The transverse-field Ising model on a 6-site fragment of the face-centred cubic lattice, at Γ = 0.5

With Pauli matrices on 6 sites, H = C − Γ Σ Xᵢ and C = Σ J ZᵢZⱼ over 9 bonds:
J = −1 on 1–2, 1–3, 1–6, 2–4, 2–6, 3–4, 3–5, 3–6, 4–6
Bound the lowest energy E₀.

Bounds are rounded outwards (lower ones down, upper ones up), and the values g(b) are rounded down before they are summed. Errors come from the printed bounds.

C is least, −9, in 2 configurations, such as all up. So −9 − 6×0.5 = −12 ≤ E₀ ≤ −9. Give each site half of its bonds' energy, of size at most ½Σ|J|. Xᵢ anticommutes with that, so E₀ ≥ −√(0.5² + 0.5²) − 3×√(0.5² + 1.5²) − 2×√(0.5² + 2²) ≥ −9.574.

No off-diagonal element is positive, so E₀ ≥ min Hψ/ψ over configurations, for any ψ > 0 (Barta). Take ψ = r^(C/2) with r = 0.52. If flipping site i raises C by 2bᵢ, then Hψ/ψ = Σ g(bᵢ) with g(b) = −b/2 − 0.5×0.52ᵇ, which is at least −2.037 at b = 4, −1.571 at 3, −1.136 at 2, −0.76 at 1, −0.5 at 0, −0.462 at −1, −0.85 at −2, −2.056 at −3, −4.839 at −4. The worst configuration at each value of C:
C | configurations | down spins of the worst | Hψ/ψ
−9 | 2 | {} | 2g(4) + 3g(3) + g(1) ≥ −9.547
−7 | 2 | {5} | g(4) + 3g(3) + g(2) + g(−1) ≥ −8.348
−3 | 8 | {2} | g(4) + g(2) + 3g(1) + g(−3) ≥ −7.509
−1 | 18 | {3} | g(3) + g(2) + 2g(1) + g(−1) + g(−4) ≥ −9.528
1 | 18 | {1,2,3,4} | 3g(1) + g(0) + g(−1) + g(−4) ≥ −8.081
3 | 12 | {1,4} | g(1) + 2g(0) + g(−1) + 2g(−3) ≥ −6.334
5 | 4 | {2,3} | g(0) + 3g(−1) + g(−3) + g(−4) ≥ −8.781
So Barta's bound is E₀ ≥ −9.547.

The eigenvector certifies −9.30773 ≤ E₀ ≤ −9.30772. It has mean X ≈ 0.20, and weight ≈ 0.92 on the 2 minima of C. Optimized Barta and Rayleigh bounds, with sizes counted after symmetry, and errors from that upper end relative to the 0.30772 that it gains below −9:
  log ψ ∝ C (1 parameter): −9.544 (77%) and −9.220 (29%)
  a weight per bond (6 parameters): −9.406 (32%) and −9.266 (14%)
  + ZᵢZⱼ at distance 2 (10 parameters): −9.329 (6.9%) and −9.292 (5.1%)
  + all ZᵢZⱼ (11 parameters): −9.325 (5.6%) and −9.294 (4.5%)
  + any function of each bᵢ (17 parameters): −9.3094 (0.55%) and −9.30726 (0.15%)
Minimizing ⟨H⟩ subject only to ⟨O†O⟩ ≥ 0 needs no enumeration. It gives −9.362 (18%; 38 moments) with O spanned by 1 and single Paulis, −9.362 (18%; 66 moments, 0.3 s) with bond ZZ too and −9.30858 (0.28%; 252 moments, 0.2 s) with all bond strings.

The two simple lower bounds at other fields, each retuned:
Γ | anticommutation ≥ | r | Barta ≥ | E₀ ≤
0.25 | −9.16 | 0.43 | −9.19 | −9.07
1 | −11.00 | 0.636 | −10.74 | −10.20
3 | −20.32 | 0.8396 | −19.83 | −19.01
10 | −60.75 | 0.95 | −60.52 | −60.24